How small can Xe³⁷⁺ be?

Xe³⁷⁺ (chlorine-like xenon) has 17 electrons and a fixed nucleus, with H = Σᵢ(−½∇ᵢ² − 54/rᵢ) + W (continuum, nonrelativistic, atomic units), where W sums 1/rᵢⱼ over 136 pairs. What do bounds on energies prove about ⟨Σrᵢ⟩, ⟨Σrᵢ²⟩ and ⟨Σ1/rᵢ²⟩ in an exact ground state, of energy E?

Bounds are rounded outwards (lower ones down, upper ones up), as are the two percentages that pin ⟨Σ1/rᵢ²⟩. The gap and percentages come from the printed numbers.

The Hartree–Fock determinant [Ne] 3s² 3p⁵ ²P° gives E ≤ −6119.8. So for an observable A and any number t, a lower bound L on H + tA gives, in the ground state, t⟨A⟩ ≥ L − E ≥ L + 6119.8. Smearing the 17 electrons to Gaussians of width s lowers their repulsion, and their difference from a screening charge (charges q shaped like exp(−r²/a²)) has a positive Coulomb energy. Dropping that square gives Onsager's inequality W ≥ Σᵢu(rᵢ) − D, with u(r) = maxₛ[Σq erf(r/√(a² + s²))/r − 1/(√(2π)s)] and D = ΣΣqq′/√(π(a² + a′²)). That leaves independent electrons, whose lowest levels we add up. At t = 0, (q, a) = (1.8, 0.028), (6.8, 0.084), (8.3, 0.25) gives D ≤ 840.18 (the unrounded sum of self-energies near 46.2, 220, 110 and cross terms near 156, 67.0, 241). At a few radii, with one term for each Gaussian and the smeared electron's self-energy last, adding the terms as rounded:

r | best s | u(r) | screened charge 54 − ru
0.02 | 0.020 | 53 + 87 + 37 − 20 = 157 | 50.9
0.05 | 0.030 | 32.9 + 77.8 + 36.7 − 13.3 = 134.1 | 47.3
0.1 | 0.047 | 17.8 + 58.4 + 35.0 − 8.5 = 102.7 | 43.7
0.2 | 0.088 | 9.0 + 33.3 + 29.6 − 4.5 = 67.4 | 40.5
0.5 | 0.22 | 3.59 + 13.56 + 16.04 − 1.81 = 31.38 | 38.3

Lower bounds on the filled levels of −½∇² − 54/r + u are 1s² −1306.92, 2s² −265.11, 2p⁶ −256.19, 3s² −102.07, 3p⁵ −98.62, so E ≥ −5378.44 − 840.18 ≥ −6218.7. That gap, 98.9 or 1.6% of the upper bound's size, gets divided by t, so t can't be small, while a large t distorts the atom.

The virial theorem puts the kinetic energy at T ≤ 6218.7. Hardy's inequality gives ⟨Σ1/rᵢ²⟩ ≤ 8T ≤ 49750. Filling oscillator shells, 2 × 1.5 + 6 × 2.5 + 9 × 3.5 = 49.5, gives ⟨Σrᵢ²⟩ ≥ 49.5²/2T ≥ 0.197. Filling hydrogenic ones gives ⟨Σ1/rᵢ⟩ ≤ 2√((2/2 + 8/8 + 7/18)T) ≤ 244, so ⟨Σrᵢ⟩ ≥ 17²/244 ≥ 1.18. Adding tA to the one-electron potential, and refitting the screening, gives, around the best t:

A | t | L | ⟨A⟩
Σ1/rᵢ² | −0.015 | −6454.4 | ≤ 22307
Σ1/rᵢ² | −0.03 | −6728.2 | ≤ 20280
Σ1/rᵢ² | −0.07 | −7772.0 | ≤ 23603
Σ1/rᵢ² | 0.02 | −5948.6 | ≥ 8560
Σ1/rᵢ² | 0.05 | −5613.6 | ≥ 10124
Σ1/rᵢ² | 0.1 | −5179.5 | ≥ 9403
Σrᵢ | 150 | −5814.7 | ≥ 2.03
Σrᵢ | 300 | −5465.0 | ≥ 2.18
Σrᵢ | 700 | −4633.8 | ≥ 2.12
Σrᵢ² | 300 | −6028.8 | ≥ 0.303
Σrᵢ² | 700 | −5854.7 | ≥ 0.378
Σrᵢ² | 1500 | −5572.9 | ≥ 0.364

With the term 700r², (q, a) = (1.8, 0.028), (6.4, 0.087), (8.8, 0.17) gives D ≤ 994.47 and, per electron, the lower bounds 1s² −1293.43, 2s² −243.42, 2p⁶ −236.65, 3d⁷ −52.37, so H + tA ≥ −4860.19 − 994.47 ≥ −5854.7. Hence ⟨Σrᵢ²⟩ ≥ (−5854.7 + 6119.8)/700 ≥ 0.378. Compared with t = 0, this filling has 7 more in 3d, with 2 fewer in 3s and 5 fewer in 3p.

With the term 300r, (q, a) = (1.8, 0.028), (7.3, 0.089), (7.9, 0.18) gives D ≤ 994.43 and, per electron, the lower bounds 1s² −1285.24, 2s² −219.81, 2p⁶ −215.44, 3d⁷ −23.97, so H + tA ≥ −4470.53 − 994.43 ≥ −5465.0. Hence ⟨Σrᵢ⟩ ≥ (−5465.0 + 6119.8)/300 ≥ 2.18.

The term −0.03/r² lowers the effective l of s states to √(¼ − 0.06) − ½ = −0.064. Then (q, a) = (1.8, 0.026), (6.6, 0.08), (8.5, 0.24) gives D ≤ 868.14 and, per electron, the lower bounds 1s² −1506.10, 2s² −285.08, 2p⁶ −260.90, 3s² −106.88, 3p⁵ −99.69, so H + tA ≥ −5859.97 − 868.14 ≥ −6728.2. Hence ⟨Σ1/rᵢ²⟩ ≤ (−6728.2 + 6119.8)/(−0.03) ≤ 20280.

For comparison, per electron in the determinant's (not canonical) orbitals:

subshell | ⟨1/r²⟩ | ⟨r⟩ | ⟨r²⟩
1s | 5737 | 0.0281 | 0.00106
2s | 628 | 0.119 | 0.0167
2p | 208 | 0.102 | 0.0125
3s | 155 | 0.290 | 0.0955
3p | 51.2 | 0.277 | 0.0884
sum over all 17 | 14544 | 2.87 | 0.744

So ⟨Σ1/rᵢ²⟩, of which 1s supplies 79%, is pinned between 69% and 140% of the determinant's value. The bound on ⟨Σrᵢ⟩ reaches 76% (from T alone, 41%), and that on ⟨Σrᵢ²⟩, of which 3p supplies 59%, reaches 51% (from T alone, 26%). Neither gets an upper bound, since for t < 0 the energy is unbounded below.